Moment hierarchy for a compass-type model on the simple cubic lattice with third-neighbour bonds, K = (−1, −0.6)

Spins 1/2 with Pauli matrices σ = (X, Y, Z) sit on the infinite simple cubic lattice with third-neighbour bonds. Its 3D cell has two sites (A1, A2), and A2(−1,0,0) is A2 shifted by (−1,0,0) cells. Each cell's 14 bonds form two symmetry classes:
class 1, K₁ = −1: x-bonds A1–A2, A1–A2(−1,0,0), A1–A2(0,0,1), A1–A2(−1,1,0), A1–A2(0,1,1), A1–A2(−1,1,1) (first neighbours, making a connected net)
class 2, K₂ = −0.6: y-bonds A1–A2(0,1,0), A1–A2(0,−1,0), A1–A2(−2,1,0), A1–A2(0,1,2); z-bonds A1–A2(1,0,1), A1–A2(−1,0,1), A1–A2(−1,0,−1), A1–A2(−1,2,1) (third neighbours, making separate nets)
H = Σ K σᵞᵢσᵞⱼ counts each bond once. Here γ is the bond's own axis. Bound the ground-state energy per site, e.

Bounds and proved ranges are rounded outwards (lower ends down, upper ends up). Gaps and percentages come from the printed numbers.

Let k₁, k₂ be the means of ⟨σᵞσᵞ⟩ over each class. Then e = −3k₁ − 2.4 k₂. A symmetry that permutes the bonds' axes permutes X, Y and Z with them, by a rotation that includes time reversal if the permutation is odd. Squares give a first bound. Products are symmetrized, so that anticommuting strings cancel, and a string outside H is bounded by ±1.
Call A1 site 0 and A2, A2(−1,0,0), A2(0,0,1), A2(−1,1,0), A2(0,1,1), A2(−1,1,1), A2(0,1,0), A2(0,−1,0), A2(−2,1,0), A2(0,1,2), A2(1,0,1), A2(−1,0,1), A2(−1,0,−1), A2(−1,2,1) sites 1 to 14, with T₁ = X₀X₁+X₀X₂+X₀X₃+X₀X₄+X₀X₅+X₀X₆ and T₂ = Y₀Y₇+Y₀Y₈+Y₀Y₉+Y₀Y₁₀+Z₀Z₁₁+Z₀Z₁₂+Z₀Z₁₃+Z₀Z₁₄. For V = −6.9 + T₁ + 0.6 T₂,
  0 ≤ V² = 47.61 − 13.8 T₁ − 8.28 T₂ + T₁² + 1.2 T₁T₂ + 0.36 T₂².
On average T₁ = 6k₁, T₂ = 8k₂, T₁² ≤ 36, T₁T₂ = 0 and T₂² ≤ 32, so −82.8 k₁ − 66.24 k₂ ≥ −95.13.
Multiplying by 0.03623 gives e ≥ −3.44656 + R, with the remainder R = −0.00016 k₁ − 0.00013 k₂ (rounded away from zero). Since k₁ ≤ 1 and k₂ ≤ 1, R ≥ −0.00029. So e ≥ −3.4469.

Any state bounds e from above. These repeat a unit along the given cell vectors, perhaps with commuting or disjoint gates on top, so that interval arithmetic can evaluate them on the infinite lattice.
optimized unit | repeated by | e ≤
two unentangled spins | (1,0,0) (0,1,0) (0,0,1) | −3 + 10⁻⁶
two spins with 14 commuting gates exp(−iθSᶻSᶻ), one a bond, in local axes | (1,0,0) (0,1,0) (0,0,1) | −3.0594
one 16-site cluster | (2,0,0) (1,0,2) (1,−2,0) | −3.0150
one 16-site cluster joined by four 4-site gates | (2,0,0) (1,0,2) (1,−2,0) | −3.0198

The matrix ⟨P†Q⟩ over any list of operators is positive semidefinite in every state. A ground state averaged over symmetries keeps its energy, so entries can be equated under translations and 96 point operations, and many vanish or coincide by spin symmetries and time reversal. Optimizing over the remaining entries, or moments, is a semidefinite program, whose dual certificate is verified in interval arithmetic. The list is centred on A1, with 1 included, and reach is the sum of an operator's sites' distances from the centre, in bonds. For example, with A1, A2, A2(0,1,0), A2(1,0,1) as sites 0 to 3, the matrix's real part includes
P \ Q | X₀ | X₁ | iY₀Z₃ | iZ₀Y₂
X₀ | 1 | k₁ | −k₂ | k₂
X₁ | k₁ | 1 | 0 | 0
iY₀Z₃ | −k₂ | 0 | 1 | 0
iZ₀Y₂ | k₂ | 0 | 0 | 1

rung | operators added (how many) | moments | e ≥ | relative gap to −3.0594 | uncertified k₁, k₂ | seconds
1 | X, Y, Z to reach 1 (45); H's own bond strings to reach 1 (14) | 12 | −3.4468 | 13% | 0.87, 0.35 | <0.1
2 | X, Y, Z to reach 3 (705); H's own bond strings to reach 3 (196) | 264 | −3.4468 | 13% | 0.87, 0.35 | 1
3 | other Pauli strings on bonds to reach 1 (112) | 339 | −3.0669 | 0.25% | 0.98, 0.06 | 2
4 | other Pauli strings on bonds to reach 3 (1568) | 1345 | −3.0657 | 0.21% | 0.98, 0.06 | 14

Starting from rung 3's −3.0669, each group of operators is either dropped or extended by one shell:
operators | e ≥ if dropped | next reach (how many) | moments | e ≥ if extended
X, Y, Z | −3.1194 | not run | – | –
H's own bond strings | −3.0669 | not run | – | –
other Pauli strings on bonds | −3.4468 | 3 (1568) | 1345 | −3.0657
Dropping other Pauli strings on bonds costs most, 0.3799 or 5065% of that rung's gap.

Rung 4 raises the −3.4469 worked out above to −3.0657, with a separate certificate that isn't printed. So −3.0657 ≤ e ≤ −3.0594, which is 0.0594 to 0.0657 below the unentangled state's −3. Minimizing and maximizing a mean under rung 3 and e ≤ −3.0594 bounds it too.
symmetry-averaged mean | rung 4, uncertified | best trial state | proved range
k₁ | 0.977 | 0.981 | 0.957 to 0.990
k₂ | 0.056 | 0.049 | 0.037 to 0.079

At other values of K₂, rung 3 and a state with commuting gates, its repeating unit and angles chosen afresh for each row, give these bounds, beside the rung's uncertified means:
K₂ | e ≥ | e ≤ | relative gap | k₁ | k₂
−1.2 | −3.3208 | −3.2319 | 2.8% | 0.80 | 0.19
−1 | −3.2011 | −3.1627 | 1.2% | 0.91 | 0.12
−0.8 | −3.1224 | −3.1050 | 0.56% | 0.95 | 0.08
−0.4 | −3.0293 | −3.0265 | 0.093% | 0.99 | 0.04
−0.2 | −3.0073 | −3.0066 | 0.023% | 1.00 | 0.02
0.2 | −3.0073 | −3.0066 | 0.023% | 1.00 | −0.02